Ranking eight arrangements of He₄⁶⁺ at R = 1.25 bohr

Two electrons move in the continuum around fixed charges Z = 2, 2, 2 and 2. In atomic units Ĥ is the sum of h = −∇²/2 − ΣZ/r for each electron and the Coulomb energies among the electrons and among the centres. With R = 1.25, the shapes are:
(a) He(2), He(3) and He(4) are each a distance R from He(1), with He(2) and He(3) opposite and He(4) at right angles to them (C2v, in the yz plane)
(b) He(1), He(2) and He(3) form an equilateral triangle of side R, and He(4) is a distance R beyond He(3), on the line from the triangle's centre (C2v, in the yz plane)
(c) He(1), He(2) and He(3) form an equilateral triangle of side R, and He(4) is a distance 2R beyond He(3), on the line from the triangle's centre (C2v, in the yz plane)
(d) He(1), He(2), He(3) and He(4) form a chain with bonds R, bond angles of 120° and a dihedral angle of 0° (C2v, in the yz plane)
(e) He(1), He(2), He(3) and He(4) form a chain with bonds R, bond angles of 120° and a dihedral angle of 180° (C2h)
(f) the bonds He(1)–He(2) and He(3)–He(4) have length R and are perpendicular to each other and to the line between their midpoints, which are R apart (D2d, with He(1) at (0.44, −0.44, −0.63))
(g) the bonds He(1)–He(2) and He(3)–He(4) have length R and are perpendicular to each other and to the line between their midpoints, which are 3R/2 apart (D2d, with He(1) at (0.44, −0.44, −0.94))
(h) two equilateral triangles of side R share the edge He(1)–He(2) and have their tips at He(3) and He(4), with a dihedral angle of 120° (C2v, with He(1) at (0.63, 0, −0.27))
How are their lowest singlets and triplets ordered?

Bounds are rounded outwards (lower ones down, upper ones up). Widths come from the printed bounds.

Each shape's own Coulomb energy, and certified bounds on its lowest one-electron levels, are:

shape | centres' energy | lower bounds on the levels of h
(a) | 3·4/1.25 + 2·4/1.768 + 4/2.5 ≈ 15.725 | 1a₁ −7.005, 1b₂ −5.534, 2a₁ −5.378
(b) | 4·4/1.25 + 2·4/2.415 ≈ 16.113 | 1a₁ −7.102, 2a₁ −5.795, 1b₂ −5.159
(c) | 3·4/1.25 + 4/2.5 + 2·4/3.637 ≈ 13.400 | 1a₁ −6.601, 2a₁ −5.001, 1b₂ −4.855
(d) | 3·4/1.25 + 2·4/2.165 + 4/2.5 ≈ 14.895 | 1a₁ −6.603, 1b₂ −5.738, 2a₁ −4.991
(e) | 3·4/1.25 + 2·4/2.165 + 4/3.307 ≈ 14.505 | 1ag −6.530, 1bu −5.664, 2ag −4.723
(f) | 2·4/1.25 + 4·4/1.531 ≈ 16.851 | 1a₁ −7.208, 1b₂ −5.906, 1e −5.353
(g) | 2·4/1.25 + 4·4/2.0729 ≈ 14.119 | 1a₁ −6.219, 1b₂ −5.716, 1e −4.699
(h) | 5·4/1.25 + 4/1.875 ≈ 18.133 | 1a₁ −7.646, 1b₂ −5.982, 1b₁ −5.793

The electrons' repulsion is positive, so filling those levels gives a lower bound, called bare. Bazley's bound restores part of the repulsion, by the Cauchy–Schwarz inequality 1/r₁₂ ≥ (Q r₁₂ Q)⁻¹ on a set Q of orbital pairs. Correlated Gaussians give the upper bound. If that lies below Bazley's bound ρ on the next level of the same symmetry (or a later one, if several are treated together), their residual, weighted by the inverse kinetic energy, gives a third lower bound (Temple and Lehmann). The lowest singlet has no node and so is totally symmetric, while for other spins the lower bounds are taken over every symmetry and Gaussians are tried in the likeliest. The leading configurations' weights are uncertified. Energies below include the centres' own, unrounded. Each enclosure's width is divided by the difference between the table's highest and lowest upper bounds, and braces group overlapping enclosures.

singlet | lowest found | bare | Bazley | best enclosure | width
(a) | ¹A₁ (1a₁)² 96% | 1.715 | 2.761 | [2.819826, 2.819941] | 0.0043%
(b) | ¹A₁ (1a₁)² 97% | 1.908 | 2.944 | [3.003264, 3.003392] | 0.0048%
(c) | ¹A₁ (1a₁)² 98% | 0.197 | 1.253 | [1.3027042, 1.3027512] | 0.0018%
(d) | ¹A₁ (1a₁)² 94% | 1.689 | 2.614 | [2.6586924, 2.6587878] | 0.0036%
(e) | ¹Ag (1ag)² 94% | 1.444 | 2.387 | [2.4319245, 2.4320036] | 0.0030%
(f) | ¹A₁ (1a₁)² 98% | 2.435 | 3.405 | [3.4417353, 3.4417607] | 0.00096%
(g) | ¹A₁ (1a₁)² 92% | 1.680 | 2.436 | [2.4588689, 2.4589539] | 0.0032%
(h) | ¹A₁ (1a₁)² 98% | 2.841 | 3.908 | [3.9533099, 3.9533292] | 0.00073%

So (c) < (e) < (g) < (d) < (a) < (b) < (f) < (h), with (c) the lowest of these by at least 1.1291733. Of 28 comparisons with the upper bounds, the bare bounds settle 12, Bazley's 28 and the best 28. Without the centres' energy the order is (h) < (f) < (b) < (a) < (d) < (c) < (e) < (g).

triplet | lowest found | bare | Bazley | best enclosure | width
(a) | ³B₂ 1a₁ 1b₂ 99% | 3.186 | 3.839 | [3.8573301, 3.8574235] | 0.0035%
(b) | ³A₁ 1a₁ 2a₁ 98% | 3.215 | 3.885 | [3.900357, 3.900510] | 0.0057%
(c) | ³A₁ 1a₁ 2a₁ 99% | 1.797 | 2.530 | [2.546954, 2.547173] | 0.0081%
(d) | ³B₂ 1a₁ 1b₂ 99% | 2.554 | 3.158 | [3.1726576, 3.1727386] | 0.0030%
(e) | ³Bu 1ag 1bu 98% | 2.310 | 2.910 | [2.9209018, 2.9209793] | 0.0029%
(f) | ³B₂ 1a₁ 1b₂ over 99% | 3.737 | 4.430 | [4.4407329, 4.4407585] | 0.00095%
(g) | ³B₂ 1a₁ 1b₂ over 99% | 2.183 | 2.718 | [2.7241065, 2.7241195] | 0.00048%
(h) | ³B₂ 1a₁ 1b₂ over 99% | 4.505 | 5.228 | [5.2454233, 5.2454419] | 0.00069%

So (c) < (g) < (e) < (d) < (a) < (b) < (f) < (h), with (c) the lowest of these by at least 0.1769335. Of 28 comparisons with the upper bounds, the bare bounds settle 20, Bazley's 28 and the best 28. Without the centres' energy the order is (h) < (f) < (b) < (a) < (d) < (e) < (g) < (c).